²⁶Mg in Elliott's model with Majorana exchange and spin–orbit coupling: Casimir bounds

²⁶Mg is modelled as four protons and six neutrons in the sd shell, a finite basis of six oscillator orbitals, outside ¹⁶O. In MeV,
H = −0.02 Q·Q − 0.5 M − 2 Σl·s,
where Q = Σ √(16π/5) r²Y₂ is Elliott's quadrupole operator within the shell (oscillator length 1), M sums the exchange of positions over all pairs, and Σl·s is the spin–orbit coupling. Bound the ground-state energy E.

Bounds are rounded outwards (lower ones down, upper ones up). Gaps come from the printed numbers.

E is at least the sum of the terms' separate minima, which group theory bounds. Q·Q = 4C − 3L(L + 1) ≤ 4C, with the SU(3) Casimir C = λ² + μ² + λμ + 3λ + 3μ. The orbital symmetry is a Young diagram of 10 boxes, with at most four columns (for the four spin–isospin states), the first two holding at least 6. Its greatest C comes from giving its rows to orbitals (n_z, n_x, n_y) in an extreme order, with λ = Σ(n_z − n_x) and μ = Σ(n_x − n_y). For [4 4 2],
4·(2,0,0) + 4·(1,1,0) + 2·(1,0,1) = (14, 4, 2), so (λ, μ) = (10, 2) and C = 160.
Another order gives 4·(2,0,0) + 4·(1,1,0) + 2·(0,2,0) = (12, 8, 0), so (λ, μ) = (4, 8) and C = 148.
M is fixed by the diagram, as pairs in a row minus pairs in a column: 13 − 8 = 5.
The best eight of the 16 diagrams are:
diagram | quanta | (λ, μ) | C | M | −0.08 C − 0.5 M
[4 4 2] | (14, 4, 2) | (10, 2) | 160 | 5 | −15.3
[4 3 3] | 4·(2,0,0) + 3·(1,1,0) + 3·(1,0,1) = (14, 3, 3) | (11, 0) | 154 | 3 | −13.82
[4 4 1 1] | 4·(2,0,0) + 4·(1,1,0) + (1,0,1) + (0,2,0) = (13, 6, 1) | (7, 5) | 145 | 3 | −13.1
[4 3 2 1] | 4·(2,0,0) + 3·(1,1,0) + 2·(1,0,1) + (0,2,0) = (13, 5, 2) | (8, 3) | 130 | 0 | −10.4
[4 3 1 1 1] | 4·(2,0,0) + 3·(1,1,0) + (1,0,1) + (0,2,0) + (0,1,1) = (12, 6, 2) | (6, 4) | 106 | −3 | −6.98
[4 2 2 2] | 4·(2,0,0) + 2·(1,1,0) + 2·(1,0,1) + 2·(0,2,0) = (12, 6, 2) | (6, 4) | 106 | −3 | −6.98
[3 3 3 1] | 3·(2,0,0) + 3·(1,1,0) + 3·(0,2,0) + (1,0,1) = (10, 9, 1) | (1, 8) | 100 | −3 | −6.5
[4 2 2 1 1] | 4·(2,0,0) + 2·(1,1,0) + 2·(1,0,1) + (0,2,0) + (0,1,1) = (12, 5, 3) | (7, 2) | 94 | −5 | −5.02

Next, l·s is 1 in d5/2, 0 in s1/2 and −3/2 in d3/2. Filling in that order with protons and with neutrons, Σl·s ≤ [4·1] + [6·1] = 10. Together, E ≥ −15.3 − 2·10 = −35.3 MeV.

The density-matrix conditions DQG (⟨O†O⟩ ≥ 0 for O quadratic in the nucleon operators) and T1, T2 (⟨O†O + OO†⟩ ≥ 0 for cubic O), averaged over isospin with ⟨T²⟩ ≥ 2, treat the terms together. The caps Q·Q ≤ 640, M ≤ 5 and Σl·s ≤ 10 can be added to them. Gaps to the best upper bound are shares of the quadrupole energy's cap, 12.8 MeV, and the relaxations' means are uncertified.
method | bound | gap | ⟨Q·Q⟩ | ⟨M⟩ | ⟨Σl·s⟩ | time
separate minima | ≥ −35.30 | 90% | – | – | – | –
DQG | ≥ −26.50 | 21% | 619.83 | 3.15 | 6.26 | 90 ms
DQG, caps | ≥ −26.50 | 21% | 619.83 | 3.15 | 6.26 | 90 ms
DQG, T1, T2 | ≥ −24.90 | 8.6% | 409.79 | 1.64 | 7.94 | 1 s
DQG, T1, T2, caps | ≥ −24.90 | 8.6% | 409.79 | 1.64 | 7.94 | 0.9 s
Hartree–Fock | ≤ −22.17 | – | 208.62 | −1.94 | 9.49 | 0.1 s
diagonalization | ≤ −23.80 | – | 320.29 | 0.04 | 8.69 | 4 s

With T1 and T2, the caps add nothing to these digits. In the best trial state, the terms fall short of their caps by 0.02·(640 − 320.29) ≈ 6.39 MeV (Q·Q), 0.5·(5 − 0.04) ≈ 2.48 MeV (M) and 2·(10 − 8.69) ≈ 2.62 MeV (Σl·s). In all, −24.90 ≤ E ≤ −23.80 MeV, with the lower bound from the row for DQG, T1 and T2, whose own certificate isn't printed.